Weighted clusters for the spin-1/2 Heisenberg model in a field on a bond-depleted simple cubic lattice, J = (0.3, 1, 0.2), h = 1

Spins 1/2 sit on an infinite simple cubic lattice with 4/9 of its bonds removed. Its 3D cell has three sites (A1, A2, B), and A1(1,0,0) is A1 shifted by (1,0,0) cells. Each cell's five bonds form three symmetry classes:
class 1, J₁ = 0.3: A1–A1(1,0,0), A2–A2(0,1,0) (making chains)
class 2, J₂ = 1: A1–B(0,0,1), A2–B (making three-site paths)
class 3, J₃ = 0.2: A1–A2 (making dimers)
H = Σ J Sᵢ·Sⱼ − h Σ Sᶻᵢ counts each bond once, with h = 1 and ħ = 1. Bound the ground-state energy per site, e.

Bounds are rounded outwards (lower ones down, upper ones up), and the levels in the term-by-term sum down. Unless stated otherwise, gaps and percentages come from the printed numbers.

Let c₁, c₂, c₃ be the means of ⟨S·S⟩ over each class and m(A), m(B) those of ⟨Sᶻ⟩ over each letter's sites. Then e = 0.2 c₁ + (2/3)c₂ + (1/15)c₃ − (2/3)m(A) − (1/3)m(B). Let each bond take the field (5/9)|J| from an A site and 0.5 |J| from a B site. One bond splits by its total Sᶻ, with levels −0.225, 0.075, −11/120, 29/120 in class 1; −0.25 ± √(0.5² + (1/36)²), −5/18, 7/9 in class 2; −0.15, 0.05, −11/180, 29/180 in class 3. Term by term, e ≥ −(2/3) × 0.225 − (2/3) × 0.7508 − (1/3) × 0.15 > −0.7006.

Any state bounds e from above. These repeat a unit along the given cell vectors, perhaps with commuting or disjoint gates on top, so that interval arithmetic can evaluate them on the infinite lattice.
optimized unit | repeated by | e ≤
six unentangled spins | (1,1,0) (1,0,−1) (1,−1,0) | −0.3679
six spins with 10 commuting gates exp(−iθSᶻSᶻ), one a bond, in local axes | (1,1,0) (1,0,−1) (1,−1,0) | −0.4464
one 12-site cluster | (2,0,0) (1,0,−1) (1,−2,0) | −0.4756
one 12-site cluster joined by two 4-site gates | (2,0,0) (1,0,−1) (0,2,0) | −0.4756

For Anderson's cluster bound, spread one cell's total couplings, 0.6 for c₁, 2 for c₂, 0.2 for c₃, −2 for m(A) and −1 for m(B), over the matching terms in a cluster, to make an operator W. Averaged over its symmetry copies, ⟨W⟩ = 3e in the ground state, so e ≥ λ/3 for its lowest eigenvalue λ. The weights can be tuned, and other terms added with weights that cancel over equivalent places, since neither changes that average. These are six of 50 clusters tried with tuned weights, each the best trade-off of bound and simplicity in its size range, except V, picked as a weaker contrast:
I, A1 with its four neighbours and one further site: A1, A2, B(0,0,1), A2(0,0,1), A1(1,0,0), A1(−1,0,0)
II, A1 with its four neighbours and three further sites: A1, A2, B(0,0,1), A2(0,0,1), A1(1,0,0), A1(−1,0,0), B(1,0,1), B(−1,0,1)
III, A1 with its four neighbours and four further sites: A1, A2, B(0,0,1), A2(0,0,1), B, A1(1,0,0), A1(−1,0,0), B(1,0,1), B(−1,0,1)
IV, B with its two neighbours and nine further sites: B, A1(0,0,−1), A2, A1, A1(1,0,−1), A1(−1,0,−1), A2(0,0,−1), A2(0,1,0), A2(0,−1,0), B(0,0,−1), B(0,1,0), B(0,−1,0)
V, a class-3 bond with its six neighbours and four further sites: A1, A2, B, B(0,0,1), A1(1,0,0), A1(−1,0,0), A2(0,1,0), A2(0,−1,0), A1(0,1,0), A1(0,−1,0), A2(1,0,0), A2(−1,0,0)
VI, B with its two neighbours and eleven further sites: B, A1(0,0,−1), A2, A1, A1(1,0,−1), A1(−1,0,−1), A2(0,0,−1), A2(0,1,0), A2(0,−1,0), B(0,0,−1), B(0,1,0), B(0,−1,0), B(1,0,0), B(−1,0,0)

The table has certified lower bounds on e, with the number of free weights in brackets. The gap is from a row's best bound to the best trial state's energy, relative to that energy's magnitude, 0.4756.
cluster | sites | bonds by class | equal weights | tuned weights | added pair terms | added three-site terms | gap | seconds
I | 6 | 2+2+1 | −0.5972 | −0.4923 (4) | −0.4923 (6) | −0.4923 (7) | 3.5% | 0.4
II | 8 | 2+4+1 | −0.5599 | −0.4892 (6) | −0.4885 (12) | −0.4881 (21) | 2.6% | 1
III | 9 | 2+5+1 | −0.5304 | −0.4878 (8) | −0.4869 (18) | −0.4866 (35) | 2.3% | 2
IV | 12 | 4+5+2 | −0.5914 | −0.4864 (12) | −0.4843 (42) | −0.4840 (143)* | 1.8% | 54
V | 12 | 4+2+5 | −0.7911 | −0.5416 (3) | −0.5410 (9) | −0.5410 (21) | 14% | 4
VI | 14 | 4+7+2 | −0.5499 | −0.4845 (14) | −0.4832 (64) | not run | 1.6% | 63
A * marks a search that stopped early. On VI, tuned weights close 88% of the gap from −0.5499 and added pair terms 1.7%. The 9 sites of III beat the 12 of V by 0.0544.

Number the sites of III from 1 to 9. Each row's terms share its weight evenly.
for | terms | equal weight | mean in a ground state of that W | tuned weight
c₁ | 1–6, 1–7 | 0.6 | −0.152 | 0.6
c₂ | 1–3 | 0.4 | −0.467 | 1.16
c₂ | 2–5 | 0.4 | −0.725 | 0.05
c₂ | 3–4 | 0.4 | −0.484 | 0.63
c₂ | 6–8, 7–9 | 0.8 | −0.708 | 0.16
c₃ | 1–2 | 0.2 | −0.066 | 0.2
m(A) | 1 | −0.4 | 0.284 | −1.21
m(A) | 2 | −0.4 | 0.099 | −0.12
m(A) | 4 | −0.4 | 0.363 | −0.27
m(A) | 6, 7 | −0.8 | 0.045 | −0.4
m(B) | 3 | −0.25 | −0.217 | −0.87
m(B) | 5 | −0.25 | −0.088 | −0.03
m(B) | 8, 9 | −0.5 | −0.015 | −0.1
Equal weights let m(A) be 0.045 on site 6 but 0.363 on the equivalent site 4. Tuning gives these two terms the weights −0.20 and −0.27, and both means become 0.253 in a mixture of the tuned W's lowest states. For total Sᶻ = −1/2, 1/2, 3/2, 5/2, 7/2, W's lowest levels are −1.3780, −1.4631, −1.4634, −1.4539, −1.4298, and no other sector goes below the least of them. With these rounded weights, interval Cholesky factorization proves W ≥ −1.4634, so e ≥ −0.4878.

That optimum still tells apart operators that the lattice makes equivalent. Added terms equalize the sets (a), (b) and (c) in turn, each the best of up to four tried, using five of the ten further free weights.
set | added terms | mean just before its turn | weight
(a) | SˣSˣ + SʸSʸ on 1–3 | −0.338 | 1.461
(a) | SˣSˣ + SʸSʸ on 2–5 | −0.343 | −0.095
(a) | SˣSˣ + SʸSʸ on 3–4 | −0.339 | −1.073
(a) | SˣSˣ + SʸSʸ on 6–8, 7–9 | −0.342 | −0.293
(b) | Sᶻ₁Sᶻ₈, Sᶻ₁Sᶻ₉ | 0.001 | 0.206
(b) | Sᶻ₃Sᶻ₆, Sᶻ₃Sᶻ₇ | −0.010 | −0.206
(c) | Sᶻ₁Sᶻ₅ | −0.001 | 0.068
(c) | Sᶻ₂Sᶻ₃ | −0.014 | −0.068
The 13 earlier weights are now 0.6, 0.205, 0.113, 1.328, 0.354, 0.2, −1.113, −0.131, −0.33, −0.426, −0.718, −0.068, −0.214. With this rounding, W ≥ −1.4608, so e ≥ −0.4870, a gain of 0.0008. With unrounded weights, the three steps bring 37.5%, 44.7% and 17.8% of the gain. The table's −0.4869 comes from a separate certificate, with all 18 free weights tuned to seven decimals.

The best lower bound is the table's entry for VI with added pair terms, whose certificate isn't printed. So −0.4832 ≤ e ≤ −0.4756, which is 0.1077 to 0.1153 below the unentangled state's −0.3679. Diagonalizing 12 sites with periods (2,2,0) (1,−1,0) (0,1,1) gives an uncertified −0.4841, which the lower bound rules out for the infinite lattice.
uncertified mean | optimum of cluster VI | best trial state | difference × coefficient in e
c₁ | −0.0204 | 0.0642 | 0.0169
c₂ | −0.4707 | −0.4913 | −0.0137
c₃ | −0.0089 | 0.0852 | 0.0063
m(A) | 0.2676 | 0.2919 | −0.0162
m(B) | −0.0411 | −0.0838 | 0.0142
The last column adds up to 0.0075, which differs from cluster VI's gap of 0.0076 owing to rounding.

Retuning cluster IV, without added terms, at other values of h gives these bounds, beside some of its uncertified means:
h | e ≥ | m(A) | m(B)
0.25 | −0.4028 | 0.07 | −0.01
0.5 | −0.4203 | 0.15 | −0.02
0.75 | −0.4487 | 0.22 | −0.03
1.25 | −0.5286 | 0.27 | −0.01
1.5 | −0.5782 | 0.30 | 0.13
2 | −0.7667 | 0.50 | 0.50
Used as a trial state at another h, the original ground state has energy e + (−(2/3)m(A) − (1/3)m(B))(h − 1), which can't be below that row's bound. Since e ≤ −0.4756, h = 1.5 gives (2/3)m(A) + (1/3)m(B) ≤ (−0.5782 + 0.4756)/(−0.5) ≤ 0.206 and h = 0.5 gives (2/3)m(A) + (1/3)m(B) ≥ (−0.4203 + 0.4756)/0.5 ≥ 0.110.